Weighted cluster bounds for the ionic Hubbard model on the square lattice at n = 1

Spin-½ electrons move on an infinite two-dimensional lattice with sites A and B in each cell. Each cell's bonds, with the far end's cell offset in brackets, are A–B, B–A(1,0), B–A(0,1), B–A(1,1). Each site has four bonds.

  H = −Σ_bonds t T_ij + Σ_sites [(U/2) q_i² + ε q_i],

with T_ij = Σ_σ (c†_iσ c_jσ + h.c.) and q_i = n_i − 1. Here t = 1 and U = 10; ε = −0.5 on A; ε = 0.5 on B. There is n = 1 electron per site, and e is the ground-state energy per site. How well do clusters of 2 to 8 sites, and stars, bound e from below?

Bounds are rounded outwards (lower ones down, upper ones up), and levels are rounded down unless marked “about”. Unless stated otherwise, gaps and percentages come from the printed numbers.

Single bonds. Sharing each site's terms equally among its bonds writes H as a sum of two-site operators h.
  4 per cell (1 = A, 2 = B): h = −T_12 + 1.25(q_1² + q_2²) − 0.125 q_1 + 0.125 q_2. Its covalent and two ionic singlets form [[0, −√2, −√2], [−√2, 2.25, 0], [−√2, 0, 2.75]]. With N = 0 to 4 electrons the lowest levels are 2.5, 1.25 − 0.125√65 ≥ 0.2422, −1.1126, 1.25 − 0.125√65 ≥ 0.2422 and 2.5.
A bond holds N = 2 on average, and that level lies on the levels' lower convex hull, so e ≥ 2 × [−1.1126] = −2.2252.

Stars. Give each site its own terms and half of each of its bonds. Its neighbours then enter through a single orbital 2, with hopping ½√(Σt²).
  A: Σt² = 4 × 1², so h = −T_12 + 5 q_1² − 0.5 q_1, with lowest levels 5.5, 2.75 − 0.25√137 ≥ −0.1762, −0.7064, 2.25 − 0.25√97 ≥ −0.2123 and 4.5 for N = 0 to 4.
  B: Σt² = 4 × 1², so h = −T_12 + 5 q_1² + 0.5 q_1, with lowest levels 4.5, 2.25 − 0.25√97 ≥ −0.2123, −0.7064, 2.75 − 0.25√137 ≥ −0.1762 and 5.5 for N = 0 to 4.
So e ≥ [−0.7064 − 0.7064]/2 = −0.7064.

Upper bounds come from trial states. Uncorrelated sites, filled at random so as to minimize just the on-site terms, have energy 0. A Hartree–Fock state (local spins up to 0.46, hardly any net spin) gives e ≤ −0.3844. Separate strips holding 7/8 of the bonds, in matrix-product states of bond dimension 120, give e ≤ −0.3895. A gap is the distance from a lower bound to −0.3895, relative to the energy 0.3895 gained over the uncorrelated sites.

Anderson's clusters. Averaging a ground state over the lattice's symmetries keeps its energy and gives equivalent terms equal means. So if a cluster operator h has the same total coefficient, for each type of term, as one cell of H − μ Σ q_i, then 2e = ⟨h⟩, which is at least the lowest level λ of h over all sectors of particle number and Sᶻ. Each bound has its own best μ, and a cluster's means refer to a mixture of the lowest states of h with the right density. The table gives the lower bound on e when each total is shared equally, and when the shares are optimized. Sites are named by position, so B10 is site B of cell (1,0).
row | sites | shape | bonds | largest sector | equal weights | optimized | gap | seconds
(a) | A00 B00 A01 | path | 2 | 9 | −1.3198 | −1.3198 | 239% | <0.1
(b) | B00 A01 B01 A11 | 4-ring | 4 | 36 | −0.9262 | −0.9262 | 138% | <0.1
(c) | A00 B00 A01 A10 | star | 3 | 36 | −0.9773 | −0.9773 | 151% | <0.1
(d) | A00 B00 A01 B01 A11 | 4-ring, one dangling site | 5 | 100 | −0.8814 | −0.7957 | 104% | 0.2
(e) | A00 B00 A01 A10 A11 | star | 4 | 100 | −0.7872 | −0.7872 | 102% | <0.1
(f) | B00 A01 B01 A10 B10 A11 | two 4-rings | 7 | 400 | −0.8014 | −0.7143 | 83% | 0.4
(g) | A00 B00 A01 B01 A10 A11 | 4-ring, two dangling sites | 6 | 400 | −0.8108 | −0.6884 | 77% | 0.5
(h) | A00 B00 A01 B01 A10 B10 A11 | two 4-rings, one dangling site | 8 | 1225 | −0.7805 | −0.6287 | 61% | 2
(i) | B00 A01 B01 A02 B02 A11 B11 A12 | three 4-rings | 10 | 4900 | −0.7385 | −0.5965 | 53% | 10
(j) | A00 B00 A01 B01 A10 B10 A11 B11 | two 4-rings, two dangling sites | 9 | 4900 | −0.8190 | −0.5789 | 49% | 13
With equal weights (f), (g) and (j) each lose to some smaller cluster. Optimized, (f) with 6 sites beats every equal-weight row. At equal size, optimized (e) beats (d), (g) beats (f) and (j) beats (i) despite having fewer bonds.

Number the sites as listed, from 1. Row (d) has bonds 12 23 25 34 45. Its optimized weights, at μ = 0.47, round to
  h = −0.61 T_12 − 2.25(T_23 + T_25)/2 − 1.14(T_34 + T_45)/2 + 0.04 q_1² + 4.96(q_3² + q_5²)/2 + 4.47 q_2² + 0.53 q_4² − 0.1 q_1 − 0.87(q_3 + q_5)/2 + 0.14 q_2 − 0.11 q_4.
With 0, 1, 2, … electrons the lowest levels are about 10.94, 5.49, 1.71, −0.56, −1.39, −1.591, −1.590, −1.02, 0.53, 3.61, 9.06. The proved minimum gives e ≥ −1.5913/2 ≥ −0.7957.

Row (f) has bonds 12 14 16 23 36 45 56. Its optimized weights, at μ = 0, round to
  h = −1.19(T_12 + T_14)/2 − 1.22 T_16 − 0.4(T_23 + T_45)/2 − 1.19(T_36 + T_56)/2 + 0.97(q_2² + q_4²)/2 + 4.03 q_6² + 4.03 q_1² + 0.97(q_3² + q_5²)/2 − 0.11(q_2 + q_4)/2 − 0.39 q_6 + 0.39 q_1 + 0.11(q_3 + q_5)/2.
The levels are about 10.00, 4.54, 0.84, 0.16, −0.49, −1.04, −1.429, −1.04, −0.49, 0.16, 0.84, 4.54, 10.00. The proved minimum gives e ≥ −1.4286/2 = −0.7143.

Row (g) has bonds 12 23 25 26 34 46. Its optimized weights, at μ = 0.77, round to
  h = −1.29(T_12 + T_25)/2 − 2.01(T_23 + T_26)/2 − 0.7(T_34 + T_46)/2 + 0.71(q_1² + q_5²)/2 + 4.29(q_3² + q_6²)/2 + 4.9 q_2² + 0.1 q_4² − 0.52(q_1 + q_5)/2 − 0.75(q_3 + q_6)/2 − 0.07 q_2 − 0.2 q_4.
The levels are about 11.54, 5.78, 2.50, 0.39, −0.38, −0.96, −1.377, −1.378, −1.32, −1.06, 0.34, 2.93, 8.46. The proved minimum gives e ≥ −1.3784/2 = −0.6892. A separate certificate, not shown, has less rounded coefficients, and its own minimum over all particle numbers gives −0.6884.

Row (h) has bonds 12 23 25 27 34 47 56 67. In its certificate, at μ = 0.68, h is the sum over rows of the coefficient times the average of the operators.
operators | equal share | mean at equal shares (uncertified) | optimized coefficient, rounded
T_ij, total −4:
  T_12 | 1/8 | 0.87 | −0.52
  T_23, T_25 | 1/4 | 0.59 | −1.34
  T_27 | 1/8 | 0.42 | −1.07
  T_34, T_56 | 1/4 | 0.82 | −0.31
  T_47, T_67 | 1/4 | 0.70 | −0.76
q_i² on A, total 5:
  q_1² | 1/4 | 0.08 | 0.2
  q_3², q_5² | 1/2 | 0.11 | 1.58
  q_7² | 1/4 | 0.13 | 3.22
q_i² on B, total 5:
  q_2² | 1/3 | 0.17 | 4.72
  q_4², q_6² | 2/3 | 0.12 | 0.28
q_i on A, total −1.18:
  q_1 | 1/4 | 0.004 | −0.19
  q_3, q_5 | 1/2 | 0.01 | −0.52
  q_7 | 1/4 | 0.01 | −0.47
q_i on B, total −0.18:
  q_2 | 1/3 | −0.01 | 0.14
  q_4, q_6 | 2/3 | −0.005 | −0.32
The levels are about 11.36, 5.87, 2.13, 0.93, −0.06, −0.52, −0.93, −1.257, −1.260, −1.225, −1.11, −0.62, 0.08, 3.13, 8.64. The proved minimum gives e ≥ −1.2605/2 ≥ −0.6303. A separate certificate with less rounded coefficients gives −0.6287. Equal weights let ⟨T_12⟩ exceed ⟨T_27⟩ by 0.45, and the optimum brings both to about 0.60.

Reweighting (h) gains 0.1518, or 39% of its gap at equal weights. By the unrounded bounds of separate runs, reweighting only q_i² gives 15% of that gain, only T_ij gives 12% and only q_i gives under 1%. Reweighting all but q_i² gives 12%, all but T_ij gives 16% and all but q_i gives 98%.

The gap 0.2392 of (h) splits among the terms of H by the difference of their uncertified means:
term | coefficient per site | mean in the bound | in the best trial state | part of the gap
T_ij | −2 | 0.60476 | 0.36187 | 0.486
q_i² on A | 2.5 | 0.10529 | 0.06794 | −0.093
q_i² on B | 2.5 | 0.13014 | 0.06794 | −0.156
q_i on A | −0.25 | 0.01528 | 0.01113 | 0.001
q_i on B | 0.25 | −0.01528 | −0.01113 | 0.001

Result: −0.5789 ≤ e ≤ −0.3895, a gap of 49%. The lower bound comes from row (j), by a separate certificate that is not shown. The best mean-field energy found, −0.3844, is too high by 0.0051 to 0.1945.